Li²⁺ in a spherical cavity: Temple and Lehmann bounds

In atomic units, H = −½∇² − 3/r acts in the 3D continuum region r < 4, with ψ = 0 at r = 4. Enclose E, the second level with ℓ = 2. Levels are counted within that sector.

Bounds, including intermediate ones, are rounded outwards (lower ones down, upper ones up). Gaps and percentages come from the printed numbers.

If E < ρ ≤ E₃, the third level, then (H − E)(H − ρ) ≥ 0. That gives Temple's E ≥ ⟨H⟩ − variance/(ρ − ⟨H⟩) whenever ⟨H⟩ < ρ. Removing the wall at r = 4 lowers every level, to the Coulomb level n = 2 + 3 = 5, so E₃ ≥ −3²/(2·5²) = −0.1800. A share 0.32 of the kinetic energy holds −3/r above its level n = 3, −0.5/0.32. The other 0.68 sees the empty cavity, whose third level exceeds 4.745, so E₃ ≥ 0.68·4.745 − 0.5/0.32 ≥ 1.664. The tangent 3/r ≤ 2/r² + 9/8 turns the empty cavity's Bessel order 5/2 into 3/2. That function's third positive zero exceeds 10.904, so E₃ ≥ 10.904²/32 − 9/8 ≥ 2.590. Rounding down, take ρ = 2.5.

Put r = 4x and write the radial function as r² f(x). On 0 < x < 1,
  Hf = [−x f″ − 6f′ − 24f]/(32x).
The measure is x⁶ dx, and f needs f(1) = 0. The first four basis functions are
  f₁ = 1 − x,  Hf₁ = −(9/16)/x + 3/4
  f₂ = x − x²,  Hf₂ = −(3/16)/x − 5/16 + (3/4)x
  f₃ = x² − x³,  Hf₃ = −7/16 + (3/4)x²
  f₄ = x³ − x⁴,  Hf₄ = −(3/4)x + (3/8)x² + (3/4)x³
i, j | ⟨fᵢ, fⱼ⟩ | ⟨fᵢ, Hfⱼ⟩ | ⟨Hfᵢ, Hfⱼ⟩
1, 1 | 1/252 | 0 | 27/8960
1, 2 | 1/360 | 1/2688 | 9/2560
2, 2 | 1/495 | 13/20160 | 19/4480
1, 3 | 1/495 | 1/1920 | 1/256
2, 3 | 1/660 | 47/63360 | 37/7680
3, 3 | 1/858 | 13/15840 | 47/8448
1, 4 | 1/660 | 1/1760 | 151/35840
2, 4 | 1/858 | 1/1320 | 6239/1182720
3, 4 | 1/1092 | 19/22880 | 521/84480
4, 4 | 1/1365 | 27/32032 | 79/11440

The 2×2 secular equation 5376ε² − 8800ε − 2475 = 0 has roots −0.24467 and 1.8816 (rounded up), so E ≤ 1.8816. Lehmann's vector, which maximizes the Temple bound, is near
  f = 2f₁ − f₂ = 2 − 3x + x²,
  Hf = −(15/16)/x + 29/16 − (3/4)x,
with ⟨H⟩ = −187/1504 ≈ −0.124 and variance 0.3137. Subtracting 0.3137/2.624 ≈ 0.120 gives E ≥ −0.244.
The 3×3 secular equation 28672ε³ − 168960ε² + 103488ε + 42471 = 0 has roots −0.27813, 1.0375 and 5.1336 (rounded up), so E ≤ 1.0375. Lehmann's vector is near
  f = 11f₁ − 28f₂ + 16f₃ = 11 − 39x + 44x² − 16x³,
  Hf = −(15/16)/x + 10 − 21x + 12x²,
with ⟨H⟩ = 3731/3452 ≈ 1.081 and variance 0.2038. Subtracting 0.2038/1.419 ≈ 0.144 gives E ≥ 0.937.
The 4×4 secular equation 114688ε⁴ − 1597440ε³ + 4582656ε² − 2087904ε − 985257 = 0 has roots −0.28110, 0.99024, 3.0283 and 10.192 (rounded up), so E ≤ 0.99024. Lehmann's vector is near
  f = 119f₁ − 400f₂ + 414f₃ − 138f₄ = 119 − 519x + 814x² − 552x³ + 138x⁴,
  Hf = (129/16)/x + 265/8 − (393/2)x + (1035/4)x² − (207/2)x³,
with ⟨H⟩ = 289783/292472 ≈ 0.990806 and variance 0.002267. Subtracting 0.002267/1.509 ≈ 0.001502 gives E ≥ 0.98930.

More polynomials close the gap, which is given relative to Δ = E₃ − E ≈ 1.96:
functions | Ritz upper | Temple with Ritz's vector | Lehmann lower | gap/Δ | seconds
2 | 1.9 | −10.3 | −0.3 | 1.1 | 0.003
3 | 1.038 | 0.577 | 0.937 | 0.052 | 0.003
4 | 0.99024 | 0.98818 | 0.98933 | 4.6e-4 | 0.005
5 | 0.99024 | 0.98750 | 0.98933 | 4.6e-4 | 0.006
7 | 0.99009975 | 0.99009792 | 0.99009899 | 3.9e-7 | 0.009
9 | 0.990099695351 | 0.990099695146 | 0.990099695253 | 5.0e-11 | 0.01

The lower bound that each floor gives, with four functions (the last is min Hψ/ψ for a polynomial with two nodes):
floor | ρ | Lehmann
free atom | −0.18 | no bound
shared kinetic energy | 1.664 | 0.987848
inverse-square tangent | 2.59 | 0.989415
local energy | 2.95 | 0.989760
At ρ = 2.5, raising the lower bound from 0.98933 to 0.990099695253 closes 85% of the 4-function gap.

Local-energy bounds on the same level with ∂ψ/∂r = −σψ at r = 4:
σ | lower | upper
0 | 0.1953 | 0.1954
0.2 | 0.2588 | 0.2589
2 | 0.6368 | 0.6369
∞ (ψ = 0) | 0.9900 | 0.9901